Two-sided bounds on the three lowest P° levels of charges −2/3, −1/3, +1 with masses 1, 4, ∞

Particles 1, 2 and 3 have charges −2/3, −1/3, +1 and masses 1, 4, ∞, and move in continuous space. With ħ = 1,
H = p₁²/2 + p₂²/8 − 2/(3r₁) − 1/(3r₂) + 2/(9r₁₂),
where r₁ and r₂ are measured from particle 3.
The P° sector has L = 1 and odd parity. Its continuum starts at E∞ = −2/9, the 1s energy of the pair (1, 3). The pair (2, 3) has the same energy. Enclose its lowest levels E₁ ≤ E₂ ≤ E₃, relative to the binding energies Bₖ = E∞ − Eₖ.

Bounds and the final ranges are rounded outwards (lower ends down, upper ends up). Gaps, shortfalls and percentages come from the printed numbers, unless stated otherwise.

Dropping the repulsion. Removing the positive term 2/(9r₁₂) lowers every level and leaves the hydrogenic energies −2/(9n₁²) − 2/(9n₂²), of which those with both particles above 1s lie in the continuum. So E₁ ≥ −0.277778 (1s2p), E₂ ≥ −0.277778 (2p1s), E₃ ≥ −0.246914 (1s3p) and E₄ ≥ −0.246914 (3p1s). Particle 1's orbital is named first. The radial functions begin 1s ∝ exp(−(2/3)r₁), 2p ∝ r₁ exp(−(1/3)r₁), 3p ∝ r₁(1 − (1/9)r₁) exp(−(2/9)r₁), 2p ∝ r₂ exp(−(2/3)r₂), 1s ∝ exp(−(4/3)r₂) and 3p ∝ r₂(1 − (2/9)r₂) exp(−(4/9)r₂).

Bazley's projection. Part of the repulsion can be put back: summed over the lowest j of these states, Cauchy–Schwarz gives 1/r₁₂ ≥ Σ |m⟩(D⁻¹)ₘₙ⟨n| with Dₘₙ = ⟨m|r₁₂|n⟩. For 1s2p, 2p1s, 1s3p and 3p1s,
D ≈ [4.43, −0.132, −1.18, −0.0611; −0.132, 7.59, −0.0562, −2.63; −1.18, −0.0562, 9.69, −0.0262; −0.0611, −2.63, −0.0262, 18.8],
(2/9)D⁻¹ ≈ [0.0519, 0.00106, 0.00633, 3.26e-4; 0.00106, 0.0308, 3.20e-4, 0.00431; 0.00633, 3.20e-4, 0.0237, 9.83e-5; 3.26e-4, 0.00431, 9.83e-5, 0.0124],
whose diagonal keeps 80%, 83%, 78% and 76% of their mean repulsions 0.0648, 0.0369, 0.0304 and 0.0164. Adding such a matrix, unrounded, to the j energies and diagonalizing gives the bounds below, for some of the j tried. States left out keep their energies, and are named in brackets where they set a bound.
j | up to | E₁ ≥ | E₂ ≥ | E₃ ≥ | E₄ ≥
1 | 1s2p | −0.277778 (2p1s) | −0.246914 (1s3p) | −0.246914 (3p1s) | −0.236112 (1s4p)
2 | 2p1s | −0.248535 | −0.246914 (1s3p) | −0.246914 (3p1s) | −0.236112 (1s4p)
3 | 1s3p | −0.248535 | −0.246914 (3p1s) | −0.236112 (1s4p) | −0.236112 (4p1s)
4 | 3p1s | −0.248378 | −0.236112 (1s4p) | −0.236112 (4p1s) | −0.233220
5 | 1s4p | −0.248378 | −0.236112 (4p1s) | −0.233220 | −0.231112 (1s5p)
7 | 1s5p | −0.248285 | −0.233763 | −0.231112 (5p1s) | −0.231011
8 | 5p1s | −0.248241 | −0.233750 | −0.231012 | −0.228621
18 | 10p1s | −0.248180 | −0.233722 | −0.231011 | −0.228616

Temple and Lehmann. Take the bound on E₄ as ρ = −0.228616. No level lies between E₃ and ρ, so (H − E₃)(H + 0.228616) ≥ 0. Any ψ with ⟨H⟩ < −0.228616 and variance σ² then gives E₃ ≥ ⟨H⟩ − σ²/(−0.228616 − ⟨H⟩). Temple's bound uses the third Rayleigh–Ritz function, and Lehmann's the function that maximizes the right-hand side, among
ψ = [w₂P(Ω) + w₁P(Ω − 2)] exp(−0.667r₁ − 0.19r₂) + [w₁P(Ω − 1) + w₂P(Ω − 2)] exp(−0.19r₁ − 1.3r₂) + [w₂P(Ω − 2) + w₁P(Ω − 3)] exp(−0.77r₁ − 0.77r₂),
where wⱼ = xⱼ + iyⱼ, and each P(n) is any polynomial of degree n in r₁, r₂, r₁₂ (absent for n < 0). For φ = w₂ exp(−0.667r₁ − 0.19r₂), with θᵢ the angle at particle i,
Hφ/φ ≈ −0.226957 + 3.33e-4/r₁ − 0.238/r₂ + 2/(9r₁₂),
[H, r₁₂]φ/φ ≈ −1.5/r₁₂ + 0.667 cos θ₁ + 0.0475 cos θ₂ + 0.25w₁/(w₂r₁₂),
so a factor 1 + (8/45)r₁₂ cancels φ's pole at r₁₂ = 0. The table gives the Ritz upper bound, that function's variance, the two lower bounds, and the gap from Lehmann to Ritz.
Ω | terms | Ritz | σ² | Temple | Lehmann | gap/B₃ | seconds
1 | 5 | −0.2248 | 9.30e-5 | – | – | – | 0.01
2 | 17 | −0.228857 | 1.05e-4 | −0.67 | −0.248 | 2.8 | 0.04
3 | 43 | −0.229092 | 2.69e-5 | −0.286 | −0.2357 | 0.95 | 0.08
4 | 89 | −0.229130 | 3.91e-6 | −0.2368 | −0.2327 | 0.52 | 0.3
5 | 161 | −0.229144 | 8.74e-7 | −0.2308 | −0.22950 | 0.051 | 1
6 | 265 | −0.229149 | 2.25e-7 | −0.22958 | −0.229192 | 0.0062 | 4
Up to Ω = 1 the Ritz value exceeds −0.228616, so no lower bound is given. Interval arithmetic certifies −0.229192 ≤ E₃ ≤ −0.229149, and the upper bound gives the scale B₃ ≈ 0.006927.

Lehmann's bound on E₃ at Ω = 4, with other proved values of ρ, each rounded down, and its shortfall from the upper bound −0.229149:
level that ρ bounds, and how | ρ | E₃ ≥ | shortfall/B₃
E₄, Bazley, j = 8 | −0.228621 | −0.2327 | 0.51
E₄, as above | −0.228616 | −0.2327 | 0.51

Level 2. The lower bound on E₃, rounded down, now serves as ρ = −0.2292, with
ψ = [w₂P(Ω) + w₁P(Ω − 2)] exp(−0.667r₁ − 0.19r₂) + [w₁P(Ω − 1) + w₂P(Ω − 2)] exp(−0.19r₁ − 1.3r₂) + [w₂P(Ω − 2) + w₁P(Ω − 3)] exp(−0.77r₁ − 0.77r₂). Its first term has Hφ/φ ≈ −0.226957 + 3.33e-4/r₁ − 0.238/r₂ + 2/(9r₁₂).
Ω | terms | Ritz | σ² | Temple | Lehmann | gap/B₂ | seconds
1 | 5 | −0.228 | 9.60e-5 | – | – | – | 0.01
2 | 17 | −0.23155 | 1.84e-4 | −0.310 | −0.249 | 1.6 | 0.05
3 | 43 | −0.23314 | 1.93e-5 | −0.2381 | −0.2361 | 0.27 | 0.1
4 | 89 | −0.23325 | 2.24e-6 | −0.23381 | −0.23352 | 0.024 | 0.4
5 | 161 | −0.2332629 | 1.60e-7 | −0.233303 | −0.233289 | 0.0024 | 1
6 | 265 | −0.2332631 | 2.77e-8 | −0.2332700 | −0.2332675 | 4.0e-4 | 4
Up to Ω = 1 the Ritz value exceeds −0.2292, so no lower bound is given. So −0.2332675 ≤ E₂ ≤ −0.2332631, and the upper bound gives the scale B₂ ≈ 0.01104.

A certificate of 9 terms:
ψ = (1 − 0.059r₂ − 0.056r₁ + 0.024r₁₂ + 0.005r₁r₂ − 0.003r₁² − 0.00073r₁₂²) w₁ exp(−0.19r₁ − 1.3r₂) + (−0.32 − 0.041r₁) w₂ exp(−0.77r₁ − 0.77r₂)
has ⟨H⟩ ≈ −0.23303 and σ² ≈ 1.55e-5. Subtracting 1.55e-5/0.00383 gives E₂ ≥ −0.2371, which is 0.35 B₂ short of the upper bound. Refitting without each term in turn, with unrounded coefficients, multiplies the shortfall by 2.5, 3.1, 1.4, 1.4, 3.7, 2.5, 1.3, 1.2, 1.2. With so few terms the bound is still weaker than Bazley's −0.233722.

What mattered for E₂. With the space at Ω = 4 restricted in one way at a time, the unrounded bounds lie this far from the unrounded Ritz value at Ω = 6, in units of B₂:
restriction | terms | Ritz above | Lehmann below
full space | 89 | 5.7e-4 | 0.023
without exp(−0.19r₁ − 1.3r₂) | 59 | 0.73 | – (Ritz above ρ)
without exp(−0.77r₁ − 0.77r₂) | 75 | 0.0012 | 0.057
no r₁₂ in P | 46 | 0.0014 | 0.13
even powers of r₁₂ in P | 59 | 0.0012 | 0.12
P linear in r₁₂ | 72 | 5.8e-4 | 0.027
P quadratic in r₁₂ | 84 | 5.7e-4 | 0.023
only the factor w₂ | 55 | 0.73 | – (Ritz above ρ)
exact cusps for each factor and exponential | 49 | 0.017 | 0.43

Level 1. The lower bound on E₂, rounded down, now serves as ρ = −0.2333, with
ψ = [w₂P(Ω) + w₁P(Ω − 2)] exp(−0.667r₁ − 0.38r₂) + [w₁P(Ω − 1) + w₂P(Ω − 2)] exp(−0.38r₁ − 1.3r₂) + [w₂P(Ω − 2) + w₁P(Ω − 3)] exp(−0.77r₁ − 0.77r₂). Its first term has Hφ/φ ≈ −0.24049 + 3.33e-4/r₁ − 0.143/r₂ + 2/(9r₁₂).
Ω | terms | Ritz | σ² | Temple | Lehmann | gap/B₁ | seconds
0 | 1 | −0.226 | 5.21e-4 | – | – | – | 0.01
1 | 5 | −0.23508 | 0.00127 | −0.95 | −0.94 | 28 | 0.02
2 | 17 | −0.24523 | 2.18e-4 | −0.264 | −0.2535 | 0.33 | 0.05
3 | 43 | −0.24684 | 4.37e-5 | −0.2501 | −0.24739 | 0.022 | 0.2
4 | 89 | −0.247042 | 6.69e-6 | −0.24753 | −0.247090 | 0.0019 | 0.4
5 | 161 | −0.2470618 | 8.65e-7 | −0.247125 | −0.2470677 | 2.4e-4 | 1
6 | 265 | −0.24706335 | 6.99e-8 | −0.2470685 | −0.24706422 | 3.5e-5 | 4
Up to Ω = 0 the Ritz value exceeds −0.2333, so no lower bound is given. So −0.24706422 ≤ E₁ ≤ −0.24706335, and the upper bound gives the scale B₁ ≈ 0.02484.

A certificate of 8 terms:
ψ = (1 + 0.084r₁₂ − 0.013r₁r₂ + 0.024r₁² − 0.0029r₁₂²) w₁ exp(−0.38r₁ − 1.3r₂) + (−0.23 − 0.028r₁) w₂ exp(−0.77r₁ − 0.77r₂) + (−0.047) w₁ exp(−0.77r₁ − 0.77r₂)
has ⟨H⟩ ≈ −0.246544 and σ² ≈ 1.65e-5. Subtracting 1.65e-5/0.013244 gives E₁ ≥ −0.24779, which is 0.029 B₁ short of the upper bound. Refitted without each term in turn, the shortfall grows by factors of 22, 3.8, 13, 35, 1.4, 1.7, 1.4, 1.2.

Uncertified moments of three trial functions for E₁, where a cusp is the mean logarithmic slope of ψ at contact:
function | Ritz, Ω = 2 | Lehmann, Ω = 2 | Ritz, Ω = 6
⟨r₁⟩ | 8.912 | 8.239 | 11.14
⟨r₂⟩ | 1.139 | 1.211 | 1.131
⟨r₁₂⟩ | 9.027 | 8.439 | 11.23
⟨1/r₁₂⟩ | 0.1314 | 0.1435 | 0.1114
cusp in r₁ (Kato's value: −2/3) | −0.6759 | −0.6670 | −0.6656

Bazley's slack. At j = 18, with an eigenvector of about 0.943 2p1s − 0.324 3p1s − 0.062 4p1s − 0.042 1s2p + …, the bound E₁ ≥ −0.248180 falls short of the best upper bound by 0.045 B₁. By the unrounded bounds, adding the single state 2s2p recovers 2.4% of the shortfall, 2p2s 0.37%, 2s3p 0.29%, 2p3s 0.027%, 2p3d 0.0025% and 3s2p 0.014%. These gains needn't add, and these states together recover 3.1%.

What follows. Particle 1 doesn't stay in its 1s orbital, of mean radius 2.25, in E₁ (⟨r₁⟩ ≈ 11.1), E₂ (⟨r₁⟩ ≈ 27.8) and E₃ (⟨r₁⟩ ≈ 4.30). The last 3 columns show how far each lower bound falls short of the best upper one, divided by that level's scale.
k | Bₖ | no repulsion | Bazley | Lehmann
1 | 0.02484112 to 0.02484200 | 1.2 | 0.045 | 3.5e-5
2 | 0.0110408 to 0.0110453 | 4.0 | 0.042 | 4.0e-4
3 | 0.006926 to 0.006970 | 2.6 | 0.27 | 0.0062